Order of two Bloch levels at Γ in a base-centred orthorhombic lattice with space group Cmcm

A particle in the infinite continuum has H = −∇² + V, with

V = −1.5 C₁ + 0.8 C₂
C₁ = cos x sin y sin z
C₂ = sin 2y sin z

The coordinates are the phases bᵢ·r of the conventional cell's reciprocal basis, so ∇² = ∂x² + 1.5∂y² + 2∂z², with energies in units of ħ²b₁²/2m. Reciprocal vectors G = (h, j, l) have integer entries with h + j even, and |G|² = h² + 1.5j² + 2l².

At Bloch vector k = (0, 0, 0), sector A is even under (x, y, z) → (−x, y, z), and odd under (x, −y, z + π) and (−x, y, −z + π). Sector B is even under (−x, y, z) and (x, y, −z + π), and odd under (x, −y, z + π). Bound their lowest levels, E_A and E_B, and Δ = E_B − E_A.

Bounds are rounded outwards (lower ones down, upper ones up). Percentages, and bounds on Δ for this V, come from the printed numbers.

Term by term V ≥ −(1.5×1 + 0.8×1) = −2.3, and subdividing the cell proves V ≥ v = −2.

Sector A has symmetrized waves of kinetic energy 2, 4.5, 6, …, of which 14 are needed.

function | kinetic energy t | mean square
f₁ = cos z | 2 | 1/2
f₂ = cos x cos y cos z | 4.5 | 1/8
f₃ = cos 2x cos z | 6 | 1/4
f₄ = cos 2y cos z | 8 | 1/4
f₅ = cos x sin y sin 2z | 10.5 | 1/8
f₆ = cos 2x cos 2y cos z | 12 | 1/8
f₇ = sin 2y sin 2z | 14 | 1/4
f₈ = cos x cos 3y cos z | 16.5 | 1/8
f₉ = cos 3z | 18 | 1/2
f₁₀ = cos x cos y cos 3z | 20.5 | 1/8
f₁₁ = cos 2x cos 3z | 22 | 1/4
f₁₂ = cos 2y cos 3z | 24 | 1/4
f₁₃ = cos 2x cos 2y cos 3z | 28 | 1/8
f₁₄ = cos x cos 3y cos 3z | 32.5 | 1/8

C₁f₁ = (1/2) f₅
C₂f₁ = (1/2) f₇
Vf₁ = −0.75 f₅ + 0.4 f₇
C₁f₅ = (1/8) f₁ + (1/8) f₃ − (1/8) f₄ − (1/8) f₆ − (1/8) f₉ − (1/8) f₁₁ + (1/8) f₁₂ + (1/8) f₁₃
C₂f₅ = (1/4) f₂ − (1/4) f₈ − (1/4) f₁₀ + (1/4) f₁₄
Vf₅ = −0.1875 f₁ + 0.2 f₂ − 0.1875 f₃ + 0.1875 f₄ + 0.1875 f₆ − 0.2 f₈ + 0.1875 f₉ − 0.2 f₁₀ + 0.1875 f₁₁ − 0.1875 f₁₂ − 0.1875 f₁₃ + 0.2 f₁₄

So f₁ has energy θ = 2, and squared couplings (after normalization) w₅ = 0.75²/4 = 0.140625 and w₇ = 0.4²/2 = 0.08. Orthogonal to f₁ and f₅, H ≥ t + v ≥ 4.5 − 2 = 2.5. So E = 1.9752 is a lower bound if the Schur complement of H − E on f₁ and f₅ is nonnegative. Each other function lowers that by at most the product of its couplings over t + v − E, which leaves 1/2 × [[a, b], [b, c]], with
a = 0.0248 − 0.08/10.0248 ≥ 0.01681
c = 2.1312 − 0.01/0.5248 − (9/512)/2.0248 − (9/512)/4.0248 − (9/1024)/8.0248 − 0.01/12.5248 − (9/256)/14.0248 − 0.01/16.5248 − (9/512)/18.0248 − (9/512)/20.0248 − (9/1024)/24.0248 − 0.01/28.5248 ≥ 2.09152
b = −0.1875
As a > 0 and ac ≥ b², E_A ≥ 1.9752. From above, f₁ + u f₅ has energy (2 − 0.375 u + 2.625 u²)/(1 + 0.25 u²), and u = 0.088 gives E_A ≤ 1.9835.

Sector B starts at t = 2, 2.5, 4.5, …, of which ten are needed.

function | t | mean square
g₁ = sin z | 2 | 1/2
g₂ = cos x sin y | 2.5 | 1/4
g₃ = cos x cos y sin z | 4.5 | 1/8
g₄ = cos 2x sin z | 6 | 1/4
g₅ = sin 2y | 6 | 1/2
g₆ = cos 2y sin z | 8 | 1/4
g₇ = cos x sin y cos 2z | 10.5 | 1/8
g₈ = cos 2x cos 2y sin z | 12 | 1/8
g₉ = sin 2y cos 2z | 14 | 1/4
g₁₀ = cos x cos 3y sin z | 16.5 | 1/8

C₁g₁ = (1/2) g₂ − (1/2) g₇
C₂g₁ = (1/2) g₅ − (1/2) g₉
Vg₁ = −0.75 g₂ + 0.4 g₅ + 0.75 g₇ − 0.4 g₉
C₁g₂ = (1/4) g₁ + (1/4) g₄ − (1/4) g₆ − (1/4) g₈
C₂g₂ = (1/2) g₃ − (1/2) g₁₀
Vg₂ = −0.375 g₁ + 0.4 g₃ − 0.375 g₄ + 0.375 g₆ + 0.375 g₈ − 0.4 g₁₀

Here θ = 2, and w₂ = 0.75²/2 = 0.28125, w₅ = 0.4² = 0.16, w₇ = 0.75²/4 = 0.140625 and w₉ = 0.4²/2 = 0.08. Keeping g₁ and g₂, with E = 1.54 below 4.5 − 2:
a = 0.46 − 0.16/2.46 − 0.140625/6.96 − 0.08/10.46 ≥ 0.367
c = 0.48 − 0.04/0.96 − 0.0703125/2.46 − 0.0703125/4.46 − (9/256)/8.46 − 0.04/12.96 ≥ 0.386
b = −0.375
As a > 0 and ac ≥ b², E_B ≥ 1.54. From above, g₁ + u g₂ has energy (2 − 0.75 u + 1.25 u²)/(1 + 0.5 u²), and u = 0.9 gives E_B ≤ 1.67.

So far −0.4435 ≤ Δ ≤ −0.3052, which already puts B lower. Now let P project on a sector's n functions of least kinetic energy, listed above or not. Ritz's upper bound ignores the rest. Schur's lower bound keeps the couplings to them, but lowers V to −2 among them. Aronszajn's lowers W = V + 2 ≥ 0 to WP(PWP)⁻¹PW, and also bounds the second level, which Temple's inequality needs.

sector | n | Ritz (upper) | Schur | Aronszajn | Temple | (upper − best lower)/splitting | time
A | 1 | 2.000 | 1.970 | 1.970 | 1.558 | 7.7% | 5 ms
A | 3 | 2.000 | 1.970 | 1.971 | 1.910 | 7.4% | 4 ms
A | 7 | 1.9834 | 1.9753 | 1.9753 | 1.9508 | 2.1% | 5 ms
A | 16 | 1.976625 | 1.976604 | 1.976604 | 1.976430 | 0.0054% | 5 ms
A | 38 | 1.97660654 | 1.97660593 | 1.97660593 | 1.97659733 | 0.00016% | 9 ms
B | 1 | 2.00 | 0.32 | 0.45 | −7.63 | 397% | 5 ms
B | 3 | 1.656 | 1.550 | 1.559 | 1.238 | 25% | 5 ms
B | 7 | 1.611 | 1.581 | 1.582 | 1.396 | 7.4% | 5 ms
B | 17 | 1.58671 | 1.58660 | 1.58660 | 1.58483 | 0.028% | 6 ms
B | 38 | 1.5866147 | 1.5866123 | 1.5866123 | 1.5865456 | 0.00062% | 8 ms

Hence −0.38999424 ≤ Δ ≤ −0.38999123, and B is lower. Among all the levels at this k (uncertified), E_A is band 3 and E_B is band 2.

First-order perturbation theory gives Δ = 0, missing the splitting. Second order gives 2 − 0.140625/8.5 − 0.08/12 ≈ 1.97679 for A, which is provably too high, by about 0.047% of |Δ|. For B it gives 2 − 0.28125/0.5 − 0.16/4 − 0.140625/8.5 − 0.08/12 ≈ 1.37429, which is provably too low, by about 54% of |Δ|.

With λV in place of V, the two unrounded second-order sums predict Δ ≈ −0.6025 λ².

λ | predicted | certified Δ
−1 | −0.603 | [−0.390, −0.389]
0.25 | −0.0377 | [−0.0357, −0.0356]
0.5 | −0.151 | [−0.127, −0.126]
1 | −0.603 | [−0.390, −0.389]
2 | −2.41 | [−1.07, −1.06]
4 | −9.64 | [−2.65, −2.64]